The bottom of a frustrated band on an infinite decorated chain of three sites per cell

The operator cᵢ† puts a particle on site i. H is the sum of h over all shifts of the site numbers by multiples of 3. Enclose the lowest one-particle energy E₀ for
  (a) h = (−c₁†c₂ − c₁†c₃ + c₁†c₄ − c₂†c₅ + c₃†c₄ + 2c₃†c₅ + h.c.) + c₁†c₁ − c₃†c₃
  (b) h = (c₁†c₂ + c₁†c₃ + c₁†c₄ − c₂†c₅ − c₃†c₄ + c₃†c₅ + h.c.) + 2c₃†c₃
  (c) h = (c₁†c₂ − 2c₁†c₃ + c₁†c₄ + c₂†c₅ − 2c₃†c₄ + 2c₃†c₅ + h.c.) − c₂†c₂
  (d) h = (c₁†c₂ − c₁†c₃ + c₁†c₄ − c₂†c₅ + c₃†c₄ − c₃†c₅ + h.c.) + 2c₁†c₁ + c₃†c₃

Bounds are rounded outwards (lower ones down, upper ones up). Percentages come from the rounded numbers as printed.

(a) For amplitudes that gain a phase z = exp(ik) per cell, H becomes
  [1 + z + z⁻¹, −1, −1 + z⁻¹]
  [−1, −z − z⁻¹, 2z⁻¹]
  [−1 + z, 2z, −1]
Making every hopping negative can only lower E₀, as replacing ψ by |ψ| shows. The least ratio Hψ/ψ of any positive ψ is then a lower bound (Barta). With all hoppings negative and z = 1, (4, 5, 5) goes to (−19, −24, −23), so E₀ ≥ −24/5 = −4.8.

With the true signs, and x = cos k in [−1, 1], the leading minors of H + 3.8 are
  2x + 4.8 ≥ 2.8, least at x = −1
  −4x² − 2x + 17.24 ≥ 11.24, least at x = 1
  −15.2x² + 2x + 17.472 ≥ 0.272, least at x = −1
The last is never negative and the others are positive, so by Sylvester's criterion E₀ ≥ −3.8. But det(H + 3.7) = −14.8x² + 2x + 14.053 is −2.747 at x = −1, so a level lies below −3.7.

Hence −3.8 ≤ E₀ ≤ −3.7, a gap of 2.7% of the upper bound's depth below the spectrum's mean (at 0). Numerically (uncertified) E₀ ≈ −3.7913, so the upper bound has 91% of the slack.

(b) Now H(z) is
  [z + z⁻¹, 1, 1 − z⁻¹]
  [1, −z − z⁻¹, z⁻¹]
  [1 − z, z, 2]
With all hoppings negative and z = 1, (6, 5, 3) goes to (−23, −19, −11), so E₀ ≥ −23/6 ≥ −3.84.

With the true signs, the leading minors of H + 3.2 are
  2x + 3.2 ≥ 1.2, least at x = −1
  −4x² + 9.24 ≥ 5.24, least at x = −1
  −24.8x² + 10.4x + 36.448 ≥ 1.248, least at x = −1
So E₀ ≥ −3.2. But det(H + 3.1) = −24.4x² + 10.2x + 32.611 is −1.989 at x = −1, so a level lies below −3.1.

Hence −3.2 ≤ E₀ ≤ −3.1, a gap of 2.7% of the upper bound's depth below the spectrum's mean (at 2/3). Numerically E₀ ≈ −3.1623, so the upper bound has 62% of the slack.

(c) Now H(z) is
  [z + z⁻¹, 1, −2 − 2z⁻¹]
  [1, −1 + z + z⁻¹, 2z⁻¹]
  [−2 − 2z, 2z, 0]
With all hoppings negative and z = 1, (9, 8, 8) goes to (−58, −49, −52), so E₀ ≥ −13/2 = −6.5.

With the true signs, the leading minors of H + 4.4 are
  2x + 4.4 ≥ 2.4, least at x = −1
  4x² + 15.6x + 13.96 ≥ 2.36, least at x = −1
  1.6x² + 9.44x + 8.624 ≥ 0.784, least at x = −1
So E₀ ≥ −4.4. But det(H + 4.3) = 1.2x² + 6.96x + 5.117 is −0.643 at x = −1, so a level lies below −4.3.

Hence −4.4 ≤ E₀ ≤ −4.3, a gap of 2.5% of the upper bound's depth below the spectrum's mean (at −1/3). Numerically E₀ ≈ −4.3465, so the lower bound has 54% of the slack.

(d) Now H(z) is
  [2 + z + z⁻¹, 1, −1 + z⁻¹]
  [1, −z − z⁻¹, −z⁻¹]
  [−1 + z, −z, 1]
With all hoppings negative and z = 1, (6, 9, 5) goes to (−19, −29, −16), so E₀ ≥ −29/9 ≥ −3.23.

With the true signs, the leading minors of H + 2.5 are
  2x + 4.5 ≥ 2.5, least at x = −1
  −4x² − 4x + 10.25 ≥ 2.25, least at x = 1
  −18x² − 5x + 24.375 ≥ 1.375, least at x = 1
So E₀ ≥ −2.5. But det(H + 2.4) = −17.6x² − 4.8x + 21.304 is −1.096 at x = 1, so a level lies below −2.4.

Hence −2.5 ≤ E₀ ≤ −2.4, a gap of 2.9% of the upper bound's depth below the spectrum's mean (at 1). Numerically E₀ ≈ −2.4454, so the lower bound has 55% of the slack.